An organic radical with 7 nuclei, in a field

An electron spin 1/2 has H = 60 Sᶻ + Σ A S·I (model values, MHz) with 4 × ¹H (I = 1/2, A = 30) and 3 × ¹⁴N (I = 1, A = −1). Bound the lowest energy E at M = Sᶻ + Σ Iᶻ = −5/2, 1/2 and 3/2.

Bounds are rounded outwards (lower ones down, upper ones up), and the pieces' minima and the coefficients in Hψ/ψ are rounded down. Gains and percentages come from the printed bounds.

A star of bonds has no sign problem, so by Perron–Frobenius each group's total spin K is maximal in the lowest state, K = (2, 3). Give each a piece A S·K + βSᶻ − μm, with m = Sᶻ + Kᶻ. These sum to H − μM if Σβ = 60 + μ, and then E ≥ μM + the sum of their minima. Their lower Breit–Rabi levels are −A/4 − μm − ½√(A²(K+½)² + 2Aβm + β²), or AK/2 ± β/2 − μm in the stretched states m = ±(K+½). With μ = 0, β = (60, 0) gives E ≥ −67.967 − 1.500 = −69.467 at every M.

Barta's bound is E ≥ min Hψ/ψ for any ψ > 0, with the off-diagonal elements made negative. View a group as 2K qubits with n up, and take ψ = Π zⁿ. To the diagonal energy, flip-flops add −Σ|A|z(2K − n)/2 with the electron up, and −Σ|A|n/(2z) with it down.

M = −5/2. The basis state Sᶻ = −1/2, Kᶻ = (1, −3) gives E ≤ −(60 + 30×1 + 1×3)/2 = −46.5. With μ = −9.7 the minima are:
  A = 30, β = 62.9, at m = −1/2: −7.5 − 4.85 − ½√(75² − 1887 + 62.9²) ≥ −56.209
  A = −1, β = −12.6, at m = −5/2: 0.25 − 24.25 − ½√(3.5² − 63 + 12.6²) ≥ −29.197
So E ≥ −56.209 − 29.197 + 24.25 = −61.156. With z = (1.34, 0.0187), Hψ/ψ is at least:
  electron up, Σn = 2: −78.957 + 35.1n₁ − 0.491n₂, least at (0, 2): −79.939
  electron down, Σn = 3: −1.5 − 26.195n₁ − 26.238n₂, least at (0, 3): −80.214
So E ≥ −80.214 by Barta. Diagonalizing 7 states certifies [−61.0980, −61.0979], with ⟨Kᶻ⟩ ≈ (0.86, −3.00).

M = 1/2. The basis state Sᶻ = −1/2, Kᶻ = (2, −1) gives E ≤ −(60 + 30×2 + 1×1)/2 = −60.5. With μ = 0.3 the minima are:
  A = 30, β = 56.3, at m = 3/2: −7.5 − 0.45 − ½√(75² + 5067 + 56.3²) ≥ −66.818
  A = −1, β = 4, at m = −5/2: 0.25 + 0.75 − ½√(3.5² + 20 + 4²) ≥ −2.474
So E ≥ −66.818 − 2.474 + 0.15 = −69.142. With z = (1.6, 2.3), Hψ/ψ is at least:
  electron up, Σn = 5: −101.4 + 39n₁ + 0.65n₂, least at (0, 5): −98.15
  electron down, Σn = 6: −1.5 − 24.375n₁ + 0.282n₂, least at (4, 2): −98.436
So E ≥ −98.436 by Barta. Diagonalizing 10 states certifies [−68.4398, −68.4397], with ⟨Kᶻ⟩ ≈ (1.93, −1.00).

M = 3/2. The basis state Sᶻ = −1/2, Kᶻ = (2, 0) gives E ≤ −(60 + 30×2)/2 = −60. With μ = 0.4 the minima are:
  A = 30, β = 55, at m = 3/2: −7.5 − 0.6 − ½√(75² + 4950 + 55²) ≥ −66.410
  A = −1, β = 5.4, at m = −1/2: 0.25 + 0.2 − ½√(3.5² + 5.4 + 5.4²) ≥ −2.971
So E ≥ −66.410 − 2.971 + 0.6 = −68.781. With z = (1.6, 79), Hψ/ψ is at least:
  electron up, Σn = 6: −331.5 + 39n₁ + 39n₂, least at (4, 2): −97.5
  electron down, Σn = 7: −1.5 − 24.375n₁ + 0.493n₂, least at (4, 3): −97.521
So E ≥ −97.521 by Barta. Diagonalizing 9 states certifies [−68.0093, −68.0092], with ⟨Kᶻ⟩ ≈ (1.93, 0.002).

Each bound's distance from the upper end of E's enclosure, relative to that end's gain below the basis state. The last two bounds optimize a log ψ that is quadratic in the n's:
M | gain | pieces | Barta | quadratic, lower | quadratic, upper
−5/2 | 14.5979 | 0.40% | 131% | −61.0980 (<0.01%) | −61.0979 (<0.01%)
1/2 | 7.9397 | 8.8% | 378% | −68.79 (4.4%) | −68.4396 (<0.01%)
3/2 | 8.0092 | 9.6% | 368% | −68.33 (4.0%) | −68.0092 (<0.01%)